Onsager's lower bound for As⁴⁺

As⁴⁺ (copper-like arsenic) has 29 electrons and a fixed nucleus, with H = Σᵢ(−½∇ᵢ² − 33/rᵢ) + W (continuum, nonrelativistic, atomic units), where W sums 1/rᵢⱼ over 406 pairs. Bound its lowest energy E by replacing W with a one-electron potential.

Bounds are rounded outwards (lower ones down, upper ones up). Gaps and percentages come from the printed numbers.

The Hartree–Fock determinant [Ar] 3d¹⁰ 4s ²S gives E ≤ −2230.4. Its repulsion, 825.4, is a spherical Hartree energy of 905.7 less X = 80.3 for exchange and self-interaction. Dropping W leaves hydrogenic shells with 2, 8, 18 and 1 electrons, so E ≥ −33²(2/2 + 8/8 + 18/18 + 1/32) ≥ −3301.1.

Smear each electron into a unit cloud ∝ exp(−|x − xᵢ|²/s²). By Newton's theorem two clouds repel by at most 1/rᵢⱼ, and the 29 clouds minus any screening charge σ have positive Coulomb energy, a square that we drop. If σ is a sum of Gaussians with charges q and radii a,

W ≥ Σᵢu(rᵢ) − D,  u(r) = Σq erf(r/√(a² + s²))/r − 1/(√(2π)s),  D = ΣΣqq′/√(π(a² + a′²)).

The electrons are now independent, so E is at least the sum of the 29 lowest levels of −½∇² − 33/r + u, less D. One Gaussian, with q = 24.6, a = 0.33 and s = 0.12, makes u = 24.6 erf(r/√0.1233)/r − 1/(0.12√(2π)) and D = 24.6²/(0.33√(2π)) ≤ 731.59. Sturm counts bound the levels from below, per electron: 1s² −469.36, 2s² −67.89, 2p⁶ −65.90, 3s² −13.93, 3p⁶ −12.14, 3d¹⁰ −8.32, 4s −7.63, so E ≥ −1661.43 − 731.59 ≥ −2393.1.

Mean radii run from 0.046 to 1.7, so let each electron take, at each r, the allowed s that makes u largest. Each row refits the parameters (the first four rows start from the later ones), and its gap is measured from −2230.4.

Gaussians in σ | total charge | allowed widths | E ≥ | gap | gap/X | seconds
1 | 24.6 | 0.12 | −2393.1 | 162.7 | 2.03 | 0.6
4 | 29 | 0.098 | −2360.9 | 130.5 | 1.63 | 0.8
4 | 29 | 0.06, 0.18 | −2322.2 | 91.8 | 1.14 | 0.9
4 | 28.7 | 0.047, 0.093, 0.21 | −2314.5 | 84.1 | 1.05 | 0.7
1 | 23.3 | all | −2360.0 | 129.6 | 1.61 | 0.4
2 | 27.8 | all | −2308.0 | 77.6 | 0.966 | 0.5
3 | 28.4 | all | −2305.0 | 74.6 | 0.929 | 2
4 | 28.8 | all | −2304.7 | 74.3 | 0.925 | 2

Of the first row's gap, more Gaussians alone remove 20%, free widths alone 20%, and both 54%.

With the single width 0.098, (q, a) = (1.4, 0.1), (7.1, 0.16), (15.5, 0.48), (5, 1) gives D ≤ 824.23 and, per electron, the lower bounds 1s² −454.96, 2s² −61.91, 2p⁶ −58.13, 3s² −11.91, 3p⁶ −10.12, 3d¹⁰ −6.38, 4s −5.77, so E ≥ −1536.63 − 824.23 ≥ −2360.9.

The last row's (q, a) = (1.8, 0.046), (6.1, 0.14), (12.3, 0.41), (8.6, 0.79) gives D ≤ 888.70 (the unrounded sum of self-energies near 28.1, 106, 147, 37.3 and cross terms near 84.1, 60.6, 22.1, 195, 73.8, 134). At a few radii, with one term for each Gaussian and the smeared electron's self-energy last, adding the terms as rounded:

r | best s | u(r) | screened charge 33 − ru
0.03 | 0.033 | 33 + 47 + 34 + 12 − 12 = 114 | 29.6
0.1 | 0.056 | 17.1 + 39.8 + 32.9 + 12.2 − 7.1 = 94.9 | 23.5
0.3 | 0.12 | 6.0 + 19.9 + 27.9 + 11.6 − 3.3 = 62.1 | 14.4
1 | 0.38 | 1.80 + 6.10 + 12.16 + 7.68 − 1.05 = 26.69 | 6.3
3 | 1.4 | 0.60 + 2.03 + 4.09 + 2.84 − 0.28 = 9.28 | 5.2

Its lowest levels, beside those of the bare nucleus:

subshell | electrons | −33²/2n² | level ≥ | running sum
1s | 2 | −545 | −435.20 | −870.40
2s | 2 | −136 | −57.80 | −986.00
2p | 6 | −136 | −52.59 | −1301.54
3s | 2 | −60.5 | −9.79 | −1321.12
3p | 6 | −60.5 | −7.92 | −1368.64
3d | 10 | −60.5 | −4.47 | −1413.34
4s | 1 | −34.0 | −2.58 | −1415.92

So E ≥ −1415.92 − 888.70 ≥ −2304.7, and the gap of 74.3 is 3.3% of the upper bound's size and 9.0% of the repulsion. Deleting each Gaussian in turn, without refitting, costs 30, 153, 191 and 43.

Evaluating each step in the determinant splits the gap (uncertified):

source | first row | last row
smearing | 81.7 | 32.3
square: clouds about their mean | 47.8 | 40.4
square: that mean minus σ | 23.6 | 0.6
the rest: orbital relaxation, mesh and rounding | 9.6 | 1.0

The hole energy, u minus the potential of σ, stands in for exchange. Per electron:

orbital | ⟨r⟩ | s there | exchange | hole energy | ratio
1s | 0.046 | 0.037 | −11.2 | −16.9 | 1.5
2s | 0.21 | 0.093 | −4.10 | −7.24 | 1.8
2p | 0.18 | 0.083 | −3.97 | −8.04 | 2.0
3s | 0.61 | 0.22 | −1.74 | −3.12 | 1.8
3p | 0.62 | 0.23 | −1.58 | −3.10 | 2.0
3d | 0.66 | 0.24 | −1.27 | −2.87 | 2.3
4s | 1.7 | 0.72 | −0.346 | −0.919 | 2.7

Summed over the determinant's electrons, hole energies overshoot exchange by 11, 31, 28 and 0.57 in shells n = 1, 2, 3 and 4. The gap is 33 times the 4s orbital's binding energy, 2.24, far too coarse for ionization energies.